A donor beside a square quantum well

An electron between hard walls at z = 0 and 0.75 has H = ½p² − 1/r, with r measured from z = −0.1875 on the axis, in effective atomic units. In the continuum, enclose E, the third level with L_z = 0, measured from (8/9)π².

Bounds are rounded outwards (lower ones down, upper ones up), with the costs Δ rounded down, and θ and the lowest K up. Percentages come from the printed bounds, and the one after “at most” is rounded up.

With ρ the distance in the plane, 1/r ≤ 1/ρ gives the two-dimensional level n = 5/2, E ≥ −2/25.

Subband n is sin(nπz/0.75). The next six subbands, 2, 3, 4, 5, 6 and 7, cost 3, 8, 15, 24, 35 and 48 times (8/9)π² more than the lowest, or at least Δ = 26.3, 70.1, 131, 210, 307 and 421. Hydrogen's ground state gives ⟨1/r⟩ ≤ √(2⟨K⟩) for the whole kinetic energy K. The ratio of that bound to K's excess over the threshold falls as K grows. So in the higher subbands it is greatest at their lowest K, about 35.1, where it's √70.2/26.3 ≤ θ = 0.32. So 0.68Δ is left after the attraction. Let V(ρ) be the elements of 1/r from the lowest subband, with V₁ the diagonal one. Keeping that subband alone, the planar well of depth V₁ bounds E from above. Completing a square with each higher subband's remaining cost gives the deeper well W = V₁ + ΣV²/(0.68Δ), which bounds it from below. The table shows three of the V. Its W sums five, unrounded, and charges the rest of the variance to the sixth Δ.
ρ | 1/ρ | V₁ | V to 2 | V to 3 | V to 4 | variance of 1/r | W | 0.99/ρ + 0.001
0.03 | 33.3 | 1.90 | 0.49 | 0.15 | 0.089 | 0.28 | 1.91 | 33.0
0.06 | 16.7 | 1.88 | 0.49 | 0.15 | 0.085 | 0.27 | 1.90 | 16.5
0.1 | 10.0 | 1.86 | 0.46 | 0.13 | 0.077 | 0.24 | 1.87 | 9.90
0.3 | 3.33 | 1.62 | 0.31 | 0.056 | 0.032 | 0.098 | 1.62 | 3.30
0.7 | 1.43 | 1.12 | 0.10 | 0.0016 | 0.0063 | 0.010 | 1.12 | 1.42
1 | 1.00 | 0.870 | 0.049 | −0.0022 | 0.0030 | 0.0024 | 0.870 | 0.991
3 | 0.333 | 0.327 | 0.0027 | −3.4e-4 | 2.0e-4 | 7.2e-6 | 0.327 | 0.331
7 | 0.143 | 0.142 | 2.2e-4 | −3.0e-5 | 1.7e-5 | 4.9e-8 | 0.142 | 0.142
10 | 0.100 | 0.0998 | 7.6e-5 | −1.1e-5 | 6.0e-6 | 5.9e-9 | 0.0998 | 0.100
30 | 0.0333 | 0.0333 | 2.8e-6 | −4.0e-7 | 2.2e-7 | 8.1e-12 | 0.0333 | 0.0340
The last column is proved to exceed W, so E ≥ −0.001 − 0.99²/(2·2.5²) ≥ −0.0795. The mean squared separation along z is 0.5625·(31/48 − 0.5/π²) ≈ 0.3348, so far out V₁ ≈ 1/ρ − 0.167/ρ³.

Fine staircases put V₁'s level between −0.0608689 and −0.0608092, so E ≤ −0.0608092. All the V² add up to the variance of 1/r in the lowest subband, so W's sum can stop after a few terms, with the remainder charged to the next Δ:
terms | next Δ | lower | gap/binding | seconds
0 | 26.3 | −0.0609005 | 0.15% | 0.7
1 | 70.1 | −0.0608993 | 0.15% | 0.7
2 | 131 | −0.0608993 | 0.15% | 0.7
3 | 210 | −0.0608992 | 0.15% | 0.7
5 | 421 | −0.0608992 | 0.15% | 0.7
So one subband misses at most 0.15% of the binding energy, which is taken at the upper bound. The staircases' own error is 66% of the last gap.

The one-subband state has ⟨ρ⟩ ≈ 12.4 and ⟨V₁⟩ ≈ 0.112, and ⟨V²⟩/Δ is 5.3e-4/26.3 ≈ 2.0e-5 for 2, 2.2e-5/70.1 ≈ 3.1e-7 for 3, 7.5e-6/131 ≈ 5.7e-8 for 4, 1.2e-6/210 ≈ 5.7e-9 for 5 and 6.9e-7/307 ≈ 2.2e-9 for 6 (uncertified).

Scaling the whole geometry, with each E measured from its own subband:
width | θ | lower | upper | gap/binding
0.225 | 0.096 | −0.0701269 | −0.0700856 | 0.059%
0.45 | 0.2 | −0.0652706 | −0.0652106 | 0.092%
0.6 | 0.26 | −0.0628892 | −0.0628150 | 0.12%
0.75 | 0.32 | −0.0608992 | −0.0608092 | 0.15%
0.9 | 0.39 | −0.059186 | −0.059076 | 0.19%